Sum-rule bounds on the Van Vleck susceptibility of difluorocarbene

Difluorocarbene, CF₂, lies in the yz plane, with z pointing from C along the bisector of its two equal bonds. It has C–F = 1.30 Å and ∠FCF = 105°. Ĥ is the Coulomb Hamiltonian of 10 electrons (14 more are frozen) in 10 orbitals: 5a₁² 1b₁² 1a₂² 4b₂² 6a₁² of Hartree–Fock (RHF) in aug-cc-pVDZ, and the 5 virtual combinations spanning their coupled response to a magnetic field along z. Its rounded integrals define a finite-basis problem, not the continuum one. Energies are in Eh, with totals counted from E(RHF) = −236.690 Eh. The Fock levels are 5a₁ −0.804 (85% on F), 1b₁ −0.784 (84% on F), 1a₂ −0.704 (100% on F), 4b₂ −0.690 (100% on F), 6a₁ −0.478 (77% on C), v₁ 0.809, v₂ 1.021, v₃ 1.187, v₄ 1.327 and v₅ 1.974. Percentages are uncertified weights of orbitals on sets of like atoms and, below, of vectors in excitations i → a of the RHF determinant (only the largest are listed).

ψ is the lowest of 4936 ¹A₁ states (in C₂v). An excited state n, at ω above it, has strength s = |⟨n|L_z|ψ⟩|², with the electrons' angular momentum taken about the centre of nuclear charge. Bound ξ_zz = ½Σs/ω in atomic units, from the sums m_k = Σsωᵏ, which are expectation values in ψ, and a sharp floor under ω. Bounds are rounded outwards. Widths are taken from the printed bounds; other table entries, intermediate steps and diagnostics use unrounded values.

L_z takes ψ into 4836 excited ¹A₂ states, as 30% 1a₂ → v₂, 25% 1b₁ → v₄ and 20% 4b₂ → v₁. The lowest (96% 4b₂ → v₁) has ω ≥ Δ = 1.093. Both ψ and Δ come from an untimed diagonalization, and are then verified. The sums are m₀ = 27.9774, m₁ = 44.3493, m₂ = 75.2743 and m₃ = 137.277. Putting every ω at Δ gives Unsöld's ξ_zz ≤ ½m₀/Δ = 13.989/1.093 ≈ 12.8. The mean is a₁ = m₁/m₀ = 1.5852, so by convexity ξ_zz ≥ 13.989/1.5852 ≈ 8.82. With the variance b₁² = m₂/m₀ − a₁² ≈ 0.1777, the worst case is a 2×2 matrix with elements a₁, b₁ and a* that has one level at Δ. That needs a* = 1.093 + 0.1777/(1.5852 − 1.093) ≈ 1.454, so ξ_zz ≤ 13.989/(1.5852 − 0.1777/1.454) ≈ 9.57. From m₃ the true element is a₂ ≈ 2.025, and 13.989/(1.5852 − 0.1777/2.025) ≈ 9.341 is a lower bound again. In general the sums through m_2k fix k Lanczos steps, and ξ_zz = ½m₀/(a₁ − b₁²/(a₂ − b₂²/…)). As the derivatives of 1/ω alternate in sign, this is too low when cut off after a_k (Gauss), and too high when closed by the a* that puts a pole at Δ (Radau):
k | a_k | b_k | a* | ξ_zz ≥ | ≤ | width/middle
1 | 1.585 | 0.4216 | 1.454 | 8.82 | 9.57 | 8.2%
2 | 2.025 | 0.4201 | 1.402 | 9.341 | 9.379 | 0.41%
3 | 2.119 | 0.9674 | 2.399 | 9.3653 | 9.3711 | 0.062%
4 | 3.396 | 1.306 | 2.804 | 9.36910 | 9.37008 | 0.010%

The 4 steps take 98 ms. At k = 2, Gauss puts the rounded strengths 20.46 at 1.330 and 7.52 at 2.281, and Radau 5.73 at 1.093, 17.19 at 1.505 and 5.06 at 2.414. The uncertified spectrum's main lines are 3.53 at 1.094 (96% 4b₂ → v₁), 13.6 at 1.359 (88% 1a₂ → v₂) and 4.24 at 1.771 (92% 1b₁ → v₄). Radau's pole at Δ gives 28% of its bound, and the real level 17% of ξ_zz. The upper side has 23% of the unrounded slack.

For comparison, coupled Hartree–Fock with all electrons and all of aug-cc-pVDZ gives ξ_zz = 14.8 (uncertified).